Weighted clusters for the spin-1/2 XXZ model on a 1/8-depleted diamond lattice, J = (1, 1), Δ = 1.5

Spins 1/2 sit on an infinite diamond lattice with 1/8 of its sites removed. Its 3D cell has seven sites (A1, A2, B, C1 to C4), and C4(0,−1,0) is C4 shifted by (0,−1,0) cells. Each cell's twelve bonds form two symmetry classes:
class 1, J₁ = 1: A1–C1, A1–C2, A1–C3, A1–C4(0,−1,0), A2–C1(1,0,0), A2–C2(1,1,0), A2–C3, A2–C4 (making sheets)
class 2, J₂ = 1: B–C1, B–C2(1,0,1), B–C3(0,0,1), B–C4 (making four-arm stars)
H = Σ J (SˣᵢSˣⱼ + SʸᵢSʸⱼ + Δ SᶻᵢSᶻⱼ) counts each bond once, with Δ = 1.5 and ħ = 1. Bound the ground-state energy per site, e.

Bounds are rounded outwards (lower ones down, upper ones up). Unless stated otherwise, gaps and percentages come from the printed numbers.

Let t₁, t₂ be the means of ⟨SˣSˣ + SʸSʸ⟩ over each class and z₁, z₂ those of ⟨SᶻSᶻ⟩ over each class. Then e = (8/7)t₁ + (4/7)t₂ + (12/7)z₁ + (6/7)z₂. One bond splits by its total Sᶻ, with levels −0.875, 0.125, 0.375. Term by term, e ≥ −(12/7) × 0.875 = −1.5000.

Any state bounds e from above. These repeat a unit along the given cell vectors, perhaps with commuting or disjoint gates on top, so that interval arithmetic can evaluate them on the infinite lattice.
optimized unit | repeated by | e ≤
seven unentangled spins | (1,0,0) (0,1,0) (0,0,1) | −0.6428
seven spins with 12 commuting gates exp(−iθSᶻSᶻ), one a bond, in local axes | (1,0,0) (0,1,0) (0,0,1) | −0.7454
one 14-site cluster | (1,0,1) (1,−1,0) (0,1,−1) | −0.7161
two 14-site clusters joined by five 4-site, two 3-site and one 2-site gate | (1,2,−1) (1,0,1) (1,−1,0) | −0.7485

For Anderson's cluster bound, spread one cell's total couplings, 8 for t₁, 4 for t₂, 12 for z₁ and 6 for z₂, over the matching terms in a cluster, to make an operator W. Averaged over its symmetry copies, ⟨W⟩ = 7e in the ground state, so e ≥ λ/7 for its lowest eigenvalue λ. The weights can be tuned, and other terms added with weights that cancel over equivalent places, since neither changes that average. These are six of 50 clusters tried with tuned weights, each the best trade-off of bound and simplicity in its size range, except V, picked as a weaker contrast:
I, a class-1 bond with three of its five neighbours: A1, C1, A2(−1,0,0), B, C2
II, a class-1 bond with its five neighbours: A1, C1, A2(−1,0,0), B, C2, C3, C4(0,−1,0)
III, a class-1 bond with its five neighbours and two further sites: A1, C1, A2(−1,0,0), B, C2, C3, C4(0,−1,0), A2, C4
IV, a class-1 bond with its five neighbours and five further sites: A1, C1, A2(−1,0,0), B, C2, C3, C4(0,−1,0), A2, C4, B(−1,0,−1), C3(−1,0,0), C2(1,0,1)
V, an octagon with four of its twelve neighbours: A1, C1, B, C2(1,0,1), A2(0,−1,1), C3(0,−1,1), B(0,−1,0), C4(0,−1,0), C2, C3, C4(0,−1,1), C1(1,−1,1)
VI, a class-1 bond with its five neighbours and seven further sites: A1, C1, A2(−1,0,0), B, C2, C3, C4(0,−1,0), A2, C4, B(−1,0,−1), C3(−1,0,0), A2(−1,−1,0), B(0,−1,0), C2(1,0,1)

The table has certified lower bounds on e, with the number of free weights in brackets. The gap is from a row's best bound to the best trial state's energy, relative to that energy's magnitude, 0.7485.
cluster | sites | bonds by class | equal weights | tuned weights | added pair terms | added four-site terms | gap | seconds
I | 5 | 3+1 | −0.9528 | −0.8572 (4) | −0.8566 (6) | −0.8566 (9) | 14% | 0.1
II | 7 | 5+1 | −0.9052 | −0.8425 (8) | −0.8357 (18) | −0.8318 (56) | 11% | 0.4
III | 9 | 7+2 | −0.8589 | −0.8126 (14) | −0.7949 (40) | not run | 6.2% | 0.9
IV | 12 | 8+5 | −0.8412 | −0.7854 (22) | −0.7715 (76) | not run | 3.1% | 28
V | 12 | 8+4 | −0.8281 | −0.8128 (2) | −0.8081 (6) | not run | 8.0% | 1
VI | 14 | 9+6 | −0.8542 | −0.7800 (26) | not run | not run | 4.2% | 28
On IV, tuned weights close 60% of the gap from −0.8412 and added pair terms 15%. The 9 sites of III beat the 12 of V by 0.0132.

Number the sites of III from 1 to 9. Each row's terms share its weight evenly.
for | terms | equal weight | mean in a ground state of that W | tuned weight
t₁ | 1–2 | 8/7 | −0.106 | 1.9
t₁ | 1–5 | 8/7 | −0.229 | 1.5
t₁ | 1–6 | 8/7 | −0.138 | 1.2
t₁ | 1–7 | 8/7 | −0.229 | 1.4
t₁ | 2–3 | 8/7 | −0.299 | 1.6
t₁ | 6–8 | 8/7 | −0.340 | 0.3
t₁ | 8–9 | 8/7 | −0.166 | 0.1
t₂ | 2–4 | 2 | −0.214 | 2.6
t₂ | 4–9 | 2 | −0.337 | 1.4
z₁ | 1–2 | 12/7 | −0.127 | 6.7
z₁ | 1–5 | 12/7 | −0.192 | 1.2
z₁ | 1–6 | 12/7 | −0.142 | 2
z₁ | 1–7 | 12/7 | −0.192 | 1.2
z₁ | 2–3 | 12/7 | −0.209 | 0.8
z₁ | 6–8 | 12/7 | −0.220 | −0.6
z₁ | 8–9 | 12/7 | −0.137 | 0.7
z₂ | 2–4 | 3 | −0.158 | 4.4
z₂ | 4–9 | 3 | −0.208 | 1.6
Equal weights let t₁ be −0.340 on 6–8 but −0.106 on the equivalent 1–2. Tuning gives these two terms the weights 0.30 and 1.9, and both means become −0.180 in a mixture of the tuned W's lowest states. For total Sᶻ = 1/2, 3/2, 5/2, 7/2, 9/2, W's lowest levels are −5.6886, −5.6733, −5.2304, −2.6268, 4.5000. With these rounded weights, interval Cholesky factorization proves W ≥ −5.6887, so e ≥ −0.8127. The table's −0.8126 comes from a separate certificate, with the weights tuned to seven decimals.

That optimum still tells apart operators that the lattice makes equivalent. Added terms equalize the sets (a), (b) and (c) in turn, each the best of up to four tried, using eleven of the 26 further free weights.
set | added terms | mean just before its turn | weight
(a) | Sᶻ₁Sᶻ₉ | −0.136 | 1.21
(a) | Sᶻ₂Sᶻ₈ | −0.129 | 1.23
(a) | Sᶻ₃Sᶻ₅ | −0.178 | −1.3
(a) | Sᶻ₃Sᶻ₉ | −0.172 | −1.14
(b) | SˣSˣ + SʸSʸ on 2–5 | 0.060 | −1.1
(b) | SˣSˣ + SʸSʸ on 2–6 | 0.070 | −0.07
(b) | SˣSˣ + SʸSʸ on 5–7 | 0.093 | 0.44
(b) | SˣSˣ + SʸSʸ on 6–7 | 0.099 | 0.38
(b) | SˣSˣ + SʸSʸ on 6–9 | 0.078 | 0.35
(c) | Sᶻ₂Sᶻ₅ | 0.141 | −1.62
(c) | Sᶻ₂Sᶻ₆ | 0.146 | −0.19
(c) | Sᶻ₅Sᶻ₇ | 0.162 | 0.64
(c) | Sᶻ₆Sᶻ₇ | 0.160 | 0.77
(c) | Sᶻ₆Sᶻ₉ | 0.150 | 0.4
The 18 earlier weights are now 2.66, 1.23, 1.16, 1.28, 1.24, 0.15, 0.28, 3.13, 0.87, 4.44, 1.3, 1.94, 1.93, 3.24, −0.27, −0.58, 4.24, 1.76. With this rounding, W ≥ −5.5950, so e ≥ −0.7993, a gain of 0.0134. With unrounded weights, the three steps bring 57%, 27% and 16% of the gain. The table's −0.7949 comes from a separate certificate, with all 40 free weights tuned to seven decimals.

The best lower bound is the table's entry for IV with added pair terms, whose certificate isn't printed. So −0.7715 ≤ e ≤ −0.7485, which is 0.1057 to 0.1287 below the unentangled state's −0.6428. Quantum Monte Carlo on 1008 sites at temperature 1/40 gives an uncertified −0.7520 ± 0.0001, 85% of the way from the lower bound to the upper.
uncertified mean | optimum of cluster IV | best trial state | difference × coefficient in e
t₁ | −0.1487 | −0.1188 | 0.0342
t₂ | −0.1736 | −0.1119 | 0.0353
z₁ | −0.1937 | −0.2132 | −0.0334
z₂ | −0.1987 | −0.2139 | −0.0130
The last column adds up to 0.0231, which differs from cluster IV's gap of 0.0230 owing to rounding.

Retuning cluster IV, without added terms, at other values of Δ gives these bounds, beside its uncertified means:
Δ | e ≥ | t₁ | t₂ | z₁ | z₂
0 | −0.5038 | −0.29 | −0.30 | −0.06 | −0.07
0.5 | −0.5644 | −0.28 | −0.30 | −0.07 | −0.09
1 | −0.6455 | −0.24 | −0.27 | −0.12 | −0.13
2 | −0.9612 | −0.12 | −0.14 | −0.22 | −0.22
2.5 | −1.1531 | −0.09 | −0.11 | −0.23 | −0.23
3.5 | −1.5570 | −0.06 | −0.08 | −0.24 | −0.24
Used as a trial state at another Δ, the original ground state has energy e + ((8/7)z₁ + (4/7)z₂)(Δ − 1.5), which can't be below that row's bound. Since e ≤ −0.7485, Δ = 3.5 gives (8/7)z₁ + (4/7)z₂ ≥ (−1.5570 + 0.7485)/2 ≥ −0.405 and Δ = 1 gives (8/7)z₁ + (4/7)z₂ ≤ (−0.6455 + 0.7485)/(−0.5) ≤ −0.206.